A one-dimensional complex A₃B with contact forces

The real line holds three bosons A of mass 4 and charge −1 and one particle B of mass 1 and charge 1. H = Σpᵢ²/2mᵢ + Σgᵢⱼδ(xᵢ − xⱼ) over six pairs (ħ = 1), with the charges' products g(AA) = 1 and g(AB) = −1. Is A₃B stable, and where is the bottom E of its spectrum?

Decimal bounds are rounded outwards (lower ones down, upper ones up). Percentages come from the printed bounds.

A pair of reduced mass μ has the cusp exp(−κ|x|), with κ = −μg: κ(AA) = −1 × 2 = −2 and κ(AB) = 1 × 4/5 = 4/5. So AB is bound at −½ × 4/5 × 1 = −2/5.

Hall–Post: the internal kinetic energy is the sum of the pairs' relative ones with weights (mᵢ + mⱼ)/13, and each weight divides that pair's energy. Dropping the AA repulsion leaves E ≥ −3 × (2/5)/(5/13) = −78/25 = −3.1200.

Barta: E is at least the least Hψ/ψ of any positive ψ. The product ψ of the six cusps cancels every δ, and decays in each gap at the rate a = Σκ of the pairs spanning it. With vᵢ = −∂ᵢ ln ψ/mᵢ, the two orderings up to reflection have
ordering | a | v | Hψ/ψ = −Σ½mv²
AAAB | −16/5, −12/5, 12/5 | 4/5, −1/5, −6/5, 12/5 | −32/25 − 2/25 − 72/25 − 72/25 = −178/25
AABA | −16/5, −12/5, −16/5 | 4/5, −1/5, 4/5, −4/5 | −32/25 − 2/25 − 8/25 − 32/25 = −74/25
The least value, in AAAB, proves E ≥ −178/25 = −7.1200. The rate between A and A₂B is −16/5, so ψ is not normalizable and is no trial state.

The v need not be a gradient. Squaring ∂ᵢ + mᵢvᵢ proves E ≥ −max Σ½mv² whenever the separation speeds of two neighbours, before and after their exchange, add up to at least −2g: −2 for AA and 2 for AB. The optimum rounds to this, with v reversed and negated in mirror images.
ordering | v | Σ½mv²
AAAB | 0, 0, −0.37, 1.49 | 1.38385
AABA | 0, −0.62, 0.38, 0.52 | 1.3818
In AAAB, for instance, AA has 2 × 0 = 0, AA has 2 × (−0.37) = −0.74 and AB has 1.86 + 0.14 = 2 with AABA. Hence E ≥ −1.38385.

For an upper bound, let the rate in a gap depend freely on the two groups that it separates: a = 0.13 for A–A₂B, 1.6 for B–A₃ and 0.87 for A₂–AB.
ordering | probability | v | Σ½mv² | contacts Σga
AAAB | 0.0751 | −0.0325, −0.185, −0.1825, 1.6 | 1.417 | 0.13 + 0.87 − 1.6 = −0.6
AABA | 0.9249 | −0.0325, −0.185, 0.74, 0.0325 | 0.3465 | 0.13 − 0.87 − 0.13 = −0.87
The unrounded entries give E ≤ −0.4227, and sums of 3, 8 and 24 such functions, with identical particles told apart and then symmetrized, give −0.5357, −0.5924 and −0.6214 (1.5 s).

Against E ≤ −0.6214, relative gaps are 402% for Hall–Post, 1046% for Barta and 123% for the unrounded v, whose bound is −1.3830 (7 ms). Dropping the AA repulsion lowers that to −1.719.

The same bound on the fragments gives thresholds of at least −0.9236 for A + A₂B, −2/5 for A₂ + AB and 0 for B + A₃. The upper bound is not below the value for A + A₂B, so stability is left open.